The lowest band of a two-dimensional electron in a reversing magnetic field

H = −∂²/∂x² + (−i∂/∂y − A(x))² acts in the continuum plane. The field B = A′ is 1 for x < 0, 0.5 for 0 < x < 0.5, −2 for 0.5 < x < 2 and 1 for x > 2, and A(0) = 0. Enclose E, the bottom of the spectrum.

Bounds are rounded outwards (lower ones down, upper ones up), and the least values of G and the parabolas' minima are rounded down. Gaps come from the printed numbers.

Here A = x, ½x, −2x + 1.25 and x − 4.75 in turn. For ψ = e^(iky)f(x), the potential for f is (A − k)², with lowest level E(k). The commutator of the two velocities gives H ≥ −B ≥ −1. Keeping some kinetic energy, H ≥ −0.9775∂²/∂x² + 0.15B, a potential with steps 0.15, 0.075, −0.3 and 0.15 whose spectrum starts above 0.055.

From above, take f = 25 − 4x² on −2.5 < x < 2.5, and 0 elsewhere.
x | ∫f² | ∫f′² | ∫Af² | ∫A²f²
−2.5 to 0 | 2500/3 | 1000/3 | −15625/24 | 15625/21
0 to 0.5 | 4564/15 | 8/3 | 1801/48 | 521/84
0.5 to 2 | 2574/5 | 168 | −1791/4 | 19431/28
2 to 2.5 | 214/15 | 488/3 | −4487/120 | 164873/1680
The best k is ⟨A⟩ ≈ −0.6592, with energy 0.4000 + 0.9254 − 0.4345, so E ≤ 0.891.

At k = −0.6, for any continuous F, expanding ∫(f′ + Ff)² ≥ 0 bounds E(k) by the least of G = F′ − F² + (A + 0.6)².
x | F | G | least
below −1.5 | 0.23 + 0.9x | 1.2071 + 0.786x + 0.19x² | 0.394
−1.5 to −1.25 | 0.08 + 0.8x | 1.1536 + 1.072x + 0.36x² | 0.355
−1.25 to −1 | 0.08 + 0.8x | 1.1536 + 1.072x + 0.36x² | 0.376
−1 to −0.75 | 0.72x | 1.08 + 1.2x + 0.4816x² | 0.361
−0.75 to −0.5 | −0.06 + 0.64x | 0.9964 + 1.2768x + 0.5904x² | 0.370
−0.5 to −0.25 | −0.14 + 0.48x | 0.8204 + 1.3344x + 0.7696x² | 0.345
−0.25 to 0 | −0.18 + 0.32x | 0.6476 + 1.3152x + 0.8976x² | 0.374
0 to 0.25 | −0.18 + 0.04x | 0.3676 + 0.6144x + 0.2484x² | 0.367
0.25 to 0.5 | −0.14 − 0.12x | 0.2204 + 0.5664x + 0.2356x² | 0.376
0.5 to 0.75 | −0.32 + 0.24x | 3.5601 − 7.2464x + 3.9424x² | 0.342
0.75 to 1 | −0.41 + 0.36x | 3.6144 − 7.1048x + 3.8704x² | 0.353
1 to 1.25 | −0.37 + 0.32x | 3.6056 − 7.1632x + 3.8976x² | 0.340
1.25 to 1.5 | 0.13 − 0.08x | 3.3256 − 7.3792x + 3.9936x² | 0.341
1.5 to 1.75 | 1.45 − 0.96x | 0.36 − 4.616x + 3.0784x² | 0.362
1.75 to 2 | 3.83 − 2.32x | −13.5664 + 10.3712x − 1.3824x² | 0.349
above 2 | −1.81 + 0.5x | 14.4464 − 6.49x + 0.75x² | 0.406
So E(−0.6) ≥ 0.340, against an uncertified estimate of 0.742.

Outside −5.25 ≤ k ≤ 2.75, |A − k| ≥ 2.5 for 0 ≤ x ≤ 2. Any zero of A − k then has 2.5 magnetic lengths of uniform field on each side. Cut out with Neumann ends, that oscillator starts above 0.98|B|, and the potential is higher everywhere else, so E(k) ≥ 0.98. In between, E(k) − k² is a minimum of functions linear in k, so it's concave and lies above its chords. Fine step potentials bound E(k) at each node:
k | E(k) ≥ | parabola below E back to the last node (rounded) | its minimum
−5.25 | 0.999 | – | –
−4.7 | 0.999 | k² + 9.9500k + 25.6740 | 0.923 at −4.98
−4.1 | 0.999 | k² + 8.8000k + 20.2690 | 0.909 at −4.40
−3.5 | 0.999 | k² + 7.6000k + 15.3490 | 0.909 at −3.80
−3 | 0.999 | k² + 6.5000k + 11.4990 | 0.936 at −3.25
−2.3 | 0.919 | k² + 5.1857k + 7.5561 | 0.833 at −2.59
−1.9 | 0.776 | k² + 3.8425k + 4.4668 | 0.775 at −1.92
−1.5 | 0.790 | k² + 3.4350k + 3.6925 | 0.742 at −1.72
−1 | 0.795 | k² + 2.5100k + 2.3050 | 0.729 at −1.26
−0.6 | 0.742 | k² + 1.4675k + 1.2625 | 0.724 at −0.73
−0.2 | 0.815 | k² + 0.9825k + 0.9715 | 0.730 at −0.49
0.2 | 0.999 | k² + 0.4600k + 0.8670 | 0.815 at −0.2
0.8 | 0.999 | k² − 1.0000k + 1.1590 | 0.909 at 0.50
1.8 | 0.999 | k² − 2.6000k + 2.4390 | 0.749 at 1.30
2.75 | 0.999 | k² − 4.5500k + 5.9490 | 0.773 at 2.28
The weakest stretch, −1 to −0.6, gives E ≥ 0.724.

Finite elements at k = −0.566 give E ≤ 0.74175. Adding nodes where the bound is weakest, with each E(k) bounded to five places:
nodes | weakest k | lower | gap/max abs(B) | seconds
2 | −1.25 | −16 | 8.4 | 1
4 | 0.85 | −2.7 | 1.7 | 2
7 | 1.77 | 0.04 | 0.35 | 2
11 | −0.61 | 0.645 | 0.048 | 4
16 | −0.49 | 0.730 | 0.0059 | 5
21 | −0.58 | 0.74163 | 6.0e-5 | 6
With 21 nodes, the parabolas stay above the unrounded upper bound outside [−0.6, −0.55], so any minimizing k lies there.

At k = −0.566, ⟨x⟩ ≈ −0.09, ⟨(A − k)²⟩ ≈ 0.391 and E″ ≈ 0.92, and the regions hold 0.5645, 0.1915, 0.2243 and 0.0197 of the state (uncertified). The band dips at least 0.258 below the bulk Landau level 1.